23 + 1 unequal charges on the sphere S² with the inverse-cube repulsion 1/r³

24 classical particles lie on the unit sphere in ℝ³: 23 of kind A with charge q = 1 and 1 of kind B with charge q = 2. A pair at chord distance r has the energy qq′ times 1/r³. Enclose the lowest total energy E₀.

Bounds are rounded outwards (lower ones down, upper ones up). Unless stated otherwise, gaps come from the printed bounds, and shares of the gap are rounded so that they add up.

With t = x·y = 1 − r²/2, two unit charges have f(t) = 1/(2 − 2t)^(3/2). The zonal polynomials of S² are P₁ = t, P₂ = (3t² − 1)/2, P₃ = (5t³ − 3t)/2, P₄ = (35t⁴ − 30t² + 3)/8, … By the addition theorem, Σ_ij z_i z_j P_k(t_ij) ≥ 0 for any weights z.

First take z = q. Then any h = Σ c_k P_k ≤ f with c₁, c₂, … ≥ 0 gives E₀ ≥ [625c₀ − 27h(1)]/2, as Σq = 25 and Σq² = 27. That is the Delsarte–Yudin problem for M = 625/27 ≈ 23.148 equal particles. If their low multipoles vanished, a particle's partners would have Σ t^j = M⟨t^j⟩ − 1, with the uniform average ⟨t^j⟩, that is −1, 6.716, −1, 3.6296, −1, 2.3069, … The best h of degree m touches f at the nodes t of their Gauss or Radau rule, with weights w, and proves 13.5 Σ w f. The table skips some m, and uses the unrounded t and w.
m | t (w) | f(t) | lower bound
1 | −0.045 (22.15) | 0.3309 | 98
2 | −1 (5.5), 0.270 (16.65) | 0.1250, 0.5672 | 136.7
3 | −0.601 (10.93), 0.497 (11.22) | 0.1745, 0.9900 | 175.6
4 | −1 (2.4), −0.336 (11.12), 0.596 (8.62) | 0.1250, 0.2290, 1.376 | 198.5
5 | −0.794 (5.89), −0.081 (9.55), 0.662 (6.71) | 0.1472, 0.3147, 1.802 | 215.5
7 | −0.897 (3.02), −0.486 (6.27), 0.124 (7.38), 0.701 (5.49) | 0.1353, 0.1951, 0.4309, 2.157 | 224.73

A single h touches f at the same t for all pairs, whatever their charges. Instead give pairs of the kinds a and b their own h_ab = c_ab + Σ G_k[a, b] P_k ≤ f. If the matrices G_k are positive semidefinite, each multipole term T_k = ½ Σ_ij q_i q_j G_k[a_i, a_j] P_k(t_ij) is nonnegative, and E is a constant plus Σ_pairs qq′(f − h_ab) + Σ T_k. A certificate of degree 4, checked in interval arithmetic, is
h_AA = 0.8719 + 1.677 P₁ + 1.525 P₂ + 1.025 P₃ + 0.43 P₄
h_AB = 0.8219 + 1.462 P₁ + 1.239 P₂ + 0.743 P₃ + 0.269 P₄
The lone B has no pair of its own, and G_k[B, B] = 1.275, 1.007, 0.539, 0.169. The G_k pass an exact positivity test, with determinants 0.00073, 0.00055, 0.00043, 0.00031. The constant is qq′c_ab for each pair, less ½q² Σ_k G_k[a, a] for each particle:
E₀ ≥ 253 × 0.8719 + 46 × 0.8219 − 11.5 × 4.657 − 2 × 2.99 = 198.8626.

Semidefinite programs give the best certificates. The middle columns are the dual optimum's nearest shell with at least 0.05 partners, as t (partners), and are uncertified.
degree | A around A | A around B | lower bound | seconds
1 | −0.039 (22) | −0.079 (23) | 98 | 0.07
2 | 0.279 (16.54) | 0.224 (17.32) | 136.9 | 0.1
4 | 0.607 (8.54) | 0.532 (9.19) | 199.4 | 0.2
6 | 0.705 (5.66) | 0.612 (6.82) | 224.93 | 0.3
8 | 0.717 (5.25) | 0.635 (6.24) | 227.80 | 0.4
13 | 0.721 (5.1) | 0.629 (6.42) | 228.28 | 0.7
22 | 0.721 (5.1) | 0.63 (6.41) | 228.29 | 1.3

The best of 800 numerical descents (point group C1) has its nearest pairs in these ranges (up to four in a row).
pairs | t (partners) | energy of all such pairs
A around A | 0.76 to −0.98 (22) | 200.37
A around B | 0.69 to 0.57 (6), 0.19 to 0.18 (2), 0.11 to 0.08 (2), 0.02 to 0.001 (2) | 29.61
So 228.29 ≤ E₀ ≤ 229.98. Relative to the upper bound, the gap is 2.3% with a single h of degree 7, and with matrices 57% at degree 1, 40% at 2, 13% at 4, 2.2% at 6, 0.95% at 8, 0.74% at 13 and 0.73% at 22.

From unrounded values, the last gap comes from f − h on AA pairs (56%), T₄ (9%), f − h on AB pairs (7%), T₈ (5%) and other terms, each no larger (23% in all). In the degree-22 certificate, the top eigenvectors of G₁, G₂, …, times the charges, weight a B 1.62, 1.5, 1.35, 1.17, 0.93, 0.66, 0.2 times as much as an A, against the charge ratio 2.